The best order of 4 unequal inverse-square repellers in a linear harmonic trap

4 classical particles move on the x axis: 2 of kind A (charge q = 2, trap energy 0.5x²), 1 of kind B (charge q = 3, trap energy 0.5x²) and 1 of kind C (charge q = 4, trap energy 0.5x²). A pair at distance r adds qq′/r². Find the order in the ground state, and enclose its energy E₀.

Bounds, including the cost of other orders, are rounded outwards (lower ones down, upper ones up), and the closest rival's energy down and its slack up. Percentages come from the printed bounds.

Clusters first. Write each trap energy as kx²/2. The k total 4, so Lagrange's identity bounds the trap energy below by Σ_pairs kk′r²/8, and each pair can be minimized alone.
pair | number | energy | best r | minimum
AA | 1 | (1/8)r² + 4/r² | 2.378 | 1.4142
AB | 2 | (1/8)r² + 6/r² | 2.632 | 1.7321
AC | 2 | (1/8)r² + 8/r² | 2.828 | 2.0000
BC | 1 | (1/8)r² + 12/r² | 3.13 | 2.4495
So E₀ ≥ 11.32. The sum of a triple's three such pair energies has the minimum (certified as below) AAB 5.843 (×1), AAC 6.386 (×1), BAC 7.124 (×2). Each pair lies in 2 triples, and dividing the total by 2 gives E₀ ≥ 13.23.

In a fixed order each pair energy is convex in x′ − x, so it lies above its tangent at trial positions, a constant force 2qq′/r³. The particles then decouple. With G the net force on one from the others, minimizing kx²/2 − Gx gives E ≥ E_trial − Σ (kx − G)²/(2k) for that whole order. Take BAAC at −2.6, −0.8, 0.7, 2.7. For each later particle, a row gives the distance, the pair energy and the force on that particle.
B₁ | 1.8, 1.852, 2.058 | 3.3, 0.551, 0.334 | 5.3, 0.427, 0.161
A₂ | 1.5, 1.778, 2.37 | 3.5, 0.653, 0.373
A₃ | 2, 2, 2
particle | G | kx | slack
B₁ | −2.553 | −2.6 | 0.0011
A₂ | −0.685 | −0.8 | 0.0066
A₃ | 0.704 | 0.7 | 8.0×10⁻⁶
C₄ | 2.534 | 2.7 | 0.014
The rows' pair energies sum to 2.83 + 2.431 + 2, and the trap adds 7.590. The minimum for BAAC is therefore in [14.829, 14.851].

trial for BAAC | lower | upper | gap/E₀
equal spacing 1.7 from −2.55, matched to the equilibrium | 11.0 | 15.2 | 28%
equilibrium rounded to 0.1 | 14.829 | 14.851 | 0.15%
equilibrium rounded to 0.01 | 14.84560 | 14.84646 | 0.0058%
equilibrium rounded to 0.001 | 14.8463438 | 14.8463452 | 9.4×10⁻⁶%
Measured from the final upper bound, the cluster bounds leave 24% and 11%.

The closest rival, ABAC, taken at −2.6, −0.9, 0.8, 2.7, has the unbalanced forces −0.1535, 0.3856, −0.4867, 0.2546, so it can't go below its energy less its slack, 15.675 − 0.237 = 15.438. Certifying all 6 orders (up to reflection) at their equilibria, in interval arithmetic, took 0.01 s.
rank | order | spacings | E, at least
1 | BAAC | 1.80, 1.48, 1.97 | 14.8463449
2 | ABAC | 1.73, 1.65, 1.96 | 15.658
3 | AABC | 1.57, 1.64, 2.15 | 15.764
4 | ACAB | 1.86, 1.78, 1.79 | 16.32
5 | AACB | 1.57, 1.77, 2.10 | 16.43
6 | ABCA | 1.72, 1.96, 1.85 | 17.23
The first equilibrium's energy is at most 14.8463450. So 14.8463449 ≤ E₀ ≤ 14.8463450, and the ground state is BAAC. Any inequivalent order costs at least 0.81 more, about 5.5% of E₀.